Sum-rule bounds on the polarizability of HBF⁺

HBF⁺ is linear, in the order H–B–F along z. It has B–H = 1.19 Å and B–F = 1.22 Å. Ĥ is the Coulomb Hamiltonian of 8 electrons (6 more are frozen) in 8 orbitals: 4σ² 1π⁴ 5σ² of Hartree–Fock (RHF) in aug-cc-pVDZ, and the 4 virtual combinations spanning their coupled response to an electric field along x. Its rounded integrals define a finite-basis problem, not the continuum one. Energies are in Eh, with totals counted from E(RHF) = −124.411 Eh. The Fock levels are 4σ −1.168 (88% on F), 1π −1.056 (89% on F), 5σ −0.973 (57% on B), v₁ −0.175, v₂ 0.156, v₃ 0.464 and v₄ 0.478. Percentages are uncertified weights of orbitals on atoms and, below, of vectors in excitations i → a of the RHF determinant (only the largest are listed).

ψ is the lowest of 480 ¹A₁ states (in C₂v). An excited state n, at ω above it, has strength s = |⟨n|X|ψ⟩|², where X sums the electrons' coordinates. Bound α_xx = 2Σs/ω in atomic units, from the sums m_k = Σsωᵏ, which are expectation values in ψ, and a sharp floor under ω. Bounds are rounded outwards. Widths are taken from the printed bounds; other table entries, intermediate steps and diagnostics use unrounded values.

X takes ψ into 444 excited ¹B₁ states, as 34% 5σ → v₁, 28% 1π → v₂ and 15% 1π → v₄. The lowest (98% 5σ → v₁) has ω ≥ Δ = 0.484. Both ψ and Δ come from an untimed diagonalization, and are then verified. The sums are m₀ = 3.08442, m₁ = 2.75495, m₂ = 2.77068 and m₃ = 3.05204. Putting every ω at Δ gives Unsöld's α_xx ≤ 2m₀/Δ = 6.1688/0.484 ≈ 12.8. The mean is a₁ = m₁/m₀ = 0.89318, so by convexity α_xx ≥ 6.1688/0.89318 ≈ 6.90. With the variance b₁² = m₂/m₀ − a₁² ≈ 0.10051, the worst case is a 2×2 matrix with elements a₁, b₁ and a* that has one level at Δ. That needs a* = 0.484 + 0.10051/(0.89318 − 0.484) ≈ 0.7296, so α_xx ≤ 6.1688/(0.89318 − 0.10051/0.7296) ≈ 8.17. From m₃ the true element is a₂ ≈ 0.9690, and 6.1688/(0.89318 − 0.10051/0.9690) ≈ 7.81 is a lower bound again. In general the sums through m_2k fix k Lanczos steps, and α_xx = 2m₀/(a₁ − b₁²/(a₂ − b₂²/…)). As the derivatives of 1/ω alternate in sign, this is too low when cut off after a_k (Gauss), and too high when closed by the a* that puts a pole at Δ (Radau):
k | a_k | b_k | a* | α_xx ≥ | ≤ | width/middle
1 | 0.8932 | 0.3170 | 0.7296 | 6.90 | 8.17 | 17%
2 | 0.9690 | 0.4239 | 1.235 | 7.81 | 8.00 | 2.4%
3 | 2.168 | 1.205 | 2.040 | 7.911 | 7.967 | 0.71%
4 | 2.973 | 1.235 | 2.119 | 7.943 | 7.960 | 0.21%
5 | 2.882 | 1.660 | 4.093 | 7.9536 | 7.9581 | 0.057%
6 | 5.260 | 1.676 | 2.891 | 7.9568 | 7.9579 | 0.014%

The 6 steps take 1 ms. At k = 2, Gauss puts the rounded strengths 1.725 at 0.612 and 1.359 at 1.250, and Radau 0.965 at 0.484, 1.876 at 1.012 and 0.244 at 1.601. The uncertified spectrum's main lines are 0.815 at 0.484 (98% 5σ → v₁), 0.866 at 0.839 (93% 1π → v₂) and 0.578 at 1.162 (47% 1π → v₄). Radau's pole at Δ gives 50% of its bound, and the real level 42% of α_xx. The upper side has 23% of the unrounded slack. The oscillator strengths sum to 2m₁ = 5.51, against 8 active electrons.

For comparison, coupled Hartree–Fock with all electrons and all of aug-cc-pVDZ gives α_xx = 8.06 (uncertified). At a frequency ν < 0.484, 2/ω becomes 1/(ω − ν) + 1/(ω + ν). At k = 6, the ν² coefficient of α_xx lies in [19.749, 19.811], and α_xx(ν) in:
ν | k = 1 | k = 2 | k = 6
0.15 | [7.10, 8.74] | [8.20, 8.51] | [8.4389, 8.4420]
0.29 | [7.72, 11.08] | [9.57, 10.58] | [10.339, 10.365]
0.44 | [9.11, 31.53] | [14.1, 27.9] | [23.8, 25.6]

Changing B–F from 1.22 Å, with new orbitals:
B–F | Δ | m₀ | a₁ | b₁ | α_xx at k = 1 | at k = 6
1.40 Å | 0.450 | 3.110 | 0.8357 | 0.291 | [7.44, 8.77] | [8.4364, 8.4385]
1.60 Å | 0.392 | 3.101 | 0.7705 | 0.273 | [8.04, 9.64] | [9.0210, 9.0240]
2.00 Å | 0.260 | 3.043 | 0.6840 | 0.324 | [8.89, 12.76] | [10.609, 10.624]

So α_xx rises at each step from 1.22 Å to 2.00 Å.